Counting the levels of a power-law potential

In the continuum in three dimensions, H = −∇² + V(r) (ħ = 1, mass ½), with V(r) = r. For E = 9, 7 and 5.7, limit the number N(ℓ) of levels below E with angular momentum ℓ, and the total Σ(2ℓ + 1)N(ℓ).

Limits and their constants are rounded outwards to the digits shown (lower ones down, upper ones up), before being turned into whole counts; bounds on q may have an extra margin. The tables' limits and the percentages come from the printed numbers.

In t = ln r, N(ℓ) counts the levels of −d²/dt² − q below −λ², where λ = ℓ + ½ and q = r²(E − V). At E = 9, q = 9r² − r³, which peaks at r ≈ 6.0 and vanishes at 9.00. As q ≤ 108.01 ≤ 10.5², only ℓ ≤ 9 can count (Hardy). Each nodal interval needs its own share of ∫q₊^p dt, where q₊ = max(q, 0) (Bargmann for p = 1, otherwise Glaser–Martin–Grosse–Thirring):
∫q₊ dt ≈ 121.50, times 1/2, gives N ≤ 60.76/λ
∫q₊² dt ≈ 8857.4, times 3/16, gives N ≤ 1661/λ³
∫q₊⁴ dt ≈ 7.1321×10⁷, times 945/8192, gives N ≤ 8228000/λ⁷
∫√q₊ dt ≈ 18.000, times 2/π, gives N ≤ 11.46, as V is monotonic (Calogero–Cohn)
Solvable wells in t, with y ∝ r^b, give both limits. Morse's c + A(2y − y²) has ⌈(√A − √(λ² − c))/|b| − ½⌉ levels. A negative count means none. Interval arithmetic proves:
(a) Aimed at ℓ = 6, y = (r/6)² allows q ≥ −2.01 + 110(2y − y²), so N ≥ ⌈4.744 − √(λ² + 2.01)/2⌉.
(b) Aimed at ℓ = 0, y = (r/6.2)² allows q ≥ 100(2y − y²), so N ≥ ⌈4.500 − λ/2⌉.
(c) Aimed at ℓ = 0, y = (r/6)^(3/2) allows q ≤ 110(2y − y²), so N ≤ ⌈6.493 − 2λ/3⌉.
The table has the three integral limits that depend on λ, which are to be rounded down, and the lettered ones, which are to be rounded up. Then come the range that all the limits prove, Calogero and Cohn's included, and the true N from a validated node count.
ℓ | p=1 | p=2 | p=4 | (a) | (b) | (c) | proved | N
0 | 121.6 | 13300 | 1060000000 | 3.99 | 4.25 | 6.16 | 5–7 | 5
1 | 40.6 | 493 | 482000 | 3.71 | 3.75 | 5.50 | 4–6 | 5
2 | 24.4 | 107 | 13500 | 3.30 | 3.25 | 4.83 | 4–5 | 4
3 | 17.4 | 38.8 | 1280 | 2.85 | 2.75 | 4.16 | 3–5 | 4
4 | 13.6 | 18.3 | 221 | 2.38 | 2.25 | 3.50 | 3–4 | 3
5 | 11.1 | 9.99 | 54.1 | 1.90 | 1.75 | 2.83 | 2–3 | 3
6 | 9.35 | 6.05 | 16.8 | 1.41 | 1.25 | 2.16 | 2–3 | 2
7 | 8.11 | 3.94 | 6.17 | 0.92 | 0.75 | 1.50 | 1–2 | 2
8 | 7.15 | 2.71 | 2.57 | 0.43 | 0.25 | 0.83 | 1 | 1
9 | 6.40 | 1.94 | 1.18 | −0.06 | −0.25 | 0.16 | 0–1 | 1
The total, 220, is bracketed by 5 + 12 + 20 + 21 + 27 + 22 + 26 + 15 + 17 = 165 and 7 + 18 + 25 + 35 + 36 + 33 + 39 + 30 + 17 + 19 = 259. For ℓ ≤ 9, Bargmann alone allows 1188, and all the integrals 550. Numerically, as λ rises from ½, N drops at λ ≈ 2.36, 4.20, 6.00, 7.78 and 9.52. These have Σλ ≈ 29.86 and Σλ³ ≈ 1637, which are 49% and 99% of their Lieb–Thirring limits, 60.76 and 1661.

At E = 7, q = 7r² − r³, which peaks at r ≈ 4.7 and vanishes at 7.00. As q ≤ 50.82 ≤ 7.5², only ℓ ≤ 6 can count. The integrals are about 57.167, 1960.8, 3495300 and 12.347, so N ≤ 28.59/λ, 367.7/λ³, 403300/λ⁷ and 7.87.
(a) Aimed at ℓ = 0, y = (r/4.7)² allows q ≥ 50(2y − y²), so N ≥ ⌈3.035 − λ/2⌉.
(b) Aimed at ℓ = 0, y = (r/4.7)^(3/2) allows q ≤ 52(2y − y²), so N ≤ ⌈4.308 − 2λ/3⌉.
ℓ | p=1 | p=2 | p=4 | (a) | (b) | proved | N
0 | 57.2 | 2950 | 51700000 | 2.78 | 3.98 | 3–4 | 4
1 | 19.1 | 109 | 23700 | 2.28 | 3.31 | 3–4 | 3
2 | 11.5 | 23.6 | 661 | 1.78 | 2.65 | 2–3 | 3
3 | 8.17 | 8.58 | 62.7 | 1.28 | 1.98 | 2 | 2
4 | 6.36 | 4.04 | 10.8 | 0.78 | 1.31 | 1–2 | 2
5 | 5.20 | 2.22 | 2.65 | 0.28 | 0.65 | 1 | 1
6 | 4.40 | 1.34 | 0.83 | −0.22 | −0.02 | 0 | 0
The total, 71, is bracketed by 3 + 9 + 10 + 14 + 9 + 11 = 56 and 4 + 12 + 15 + 14 + 18 + 11 = 74.

At E = 5.7, q = 5.7r² − r³, which peaks at r ≈ 3.8 and vanishes at 5.70. As q ≤ 27.44 ≤ 5.5², only ℓ ≤ 4 can count. The integrals are about 30.866, 571.61, 297030 and 9.0724, so N ≤ 15.44/λ, 107.2/λ³, 34270/λ⁷ and 5.78.
(a) Aimed at ℓ = 0, y = (r/3.8)² allows q ≥ 27(2y − y²), so N ≥ ⌈2.098 − λ/2⌉.
(b) Aimed at ℓ = 0, y = (r/3.8)^(3/2) allows q ≤ 28(2y − y²), so N ≤ ⌈3.028 − 2λ/3⌉.
ℓ | p=1 | p=2 | p=4 | (a) | (b) | proved | N
0 | 30.9 | 858 | 4390000 | 1.84 | 2.70 | 2–3 | 3
1 | 10.3 | 31.8 | 2010 | 1.34 | 2.03 | 2–3 | 2
2 | 6.18 | 6.87 | 56.2 | 0.84 | 1.37 | 1–2 | 2
3 | 4.42 | 2.51 | 5.33 | 0.34 | 0.70 | 1 | 1
4 | 3.44 | 1.18 | 0.92 | −0.16 | 0.03 | 0 | 0
The total, 26, is bracketed by 2 + 6 + 5 + 7 = 20 and 3 + 9 + 10 + 7 = 29.

Where the rounded working above lands on a short decimal, the bound is taken one unit further out, to allow for the digits not shown.